Is there a gap in a qutrit chain with the moves 01 ↔ 10, 12 ↔ 21 and 20 ↔ 22?

Each site of an infinite chain has the states |0⟩, |1⟩, |2⟩, and H = Σhᵢ, where hᵢ acts on 2 consecutive sites as P₁ + P₂ + P₃, with orthogonal projectors on
P₁: |01⟩ − |10⟩
P₂: 3|12⟩ − 2|21⟩
P₃: |20⟩ − |22⟩
Bound Δ, the infimum of the positive spectrum over all finite defects and domain walls between zero-energy states.

Lower bounds on the levels εₘ are rounded down.

The moves conserve the count N(1). Up to period 3, the repeating patterns on which no term acts are 0 and 1.

On 3 sites, h₁+h₂ splits the strings on which it acts into connected classes:
001 010 100 (and 1 more with this spectrum): [[1,−1,0], [−1,2,−1], [0,−1,1]]/2, eigenvalues 0, 1/2, 3/2
012 021 102: [[31,−12,−13], [−12,8,0], [−13,0,13]]/26, characteristic polynomial x(26x² − 52x + 17), eigenvalues 0, (26 − 3√26)/26, (26 + 3√26)/26
020 022: [[1,−1], [−1,1]]/2, eigenvalues 0, 1
112 121 211: [[9,−6,0], [−6,13,−6], [0,−6,4]]/13, eigenvalues 0, 7/13, 19/13
120 122 201 210 212 221: [[31,−13,0,−12,0,0], [−13,31,0,0,−12,0], [0,0,26,−13,0,−13], [−12,0,−13,21,0,0], [0,−12,0,0,26,−12], [0,0,−13,0,−12,21]]/26, eigenvalues 0.00175, 0.463, 0.578, 1.42, …
200 202 220 222: [[1,0,−1,0], [0,1,0,−1], [−1,0,2,−1], [0,−1,−1,2]]/2, characteristic polynomial x(x − 1)(2x² − 4x + 1), eigenvalues 0, (2 − √2)/2, 1, (2 + √2)/2

Lower bounds. Let εₘ be the least nonzero level of m consecutive terms with open ends. Terms more than 1 apart commute, so their products are ≥ 0, and ‖h‖ ≤ 1. Squaring the block and adding its translates, as Knabe did, then gives Δ ≥ (mεₘ − 1)/(m − 1), which no length below makes positive. A semidefinite program also looks for a γ for which H² − γH splits into positive m-term pieces and positive distant products, so Δ ≥ γ.
m | largest matrix | εₘ ≥ | in the class of | unknowns in the program | γ | seconds
2 | 6 | 0.00175 | 120 | 3 | fails (≈ −0.82) | 0.01
3 | 16 | 0.00163 | 0120 | 40 | fails (≈ −0.15) | 0.03
4 | 40 | 0.00145 | 00120 | 339 | fails (≈ −0.053) | 0.1
5 | 120 | 0.00129 | 000120 | – | not run | 0.04
6 | 336 | 0.00116 | 0000120 | – | not run | 0.2

Upper bounds. H maps a finite defect in such patterns only to other shapes and positions of it, and any positive level among these is at least Δ (z is the Bloch phase per step, tried at ±1). A search of hundreds of defects for low levels gave these examples:
- …111 2 111… only hops, in steps of 1. On it 13H = 13 − 6z − 6z⁻¹. At z = 1 this is 1/13.
- …000 1 000… only hops, in steps of 1. On it 2H = 2 − z − z⁻¹. Its rank is 0 at z = 1 but 1 at z = −1. So a band rises continuously from zero, as about 0.50 times the squared change in wave number.

Hence Δ = 0, and no block of any length could give a positive bound.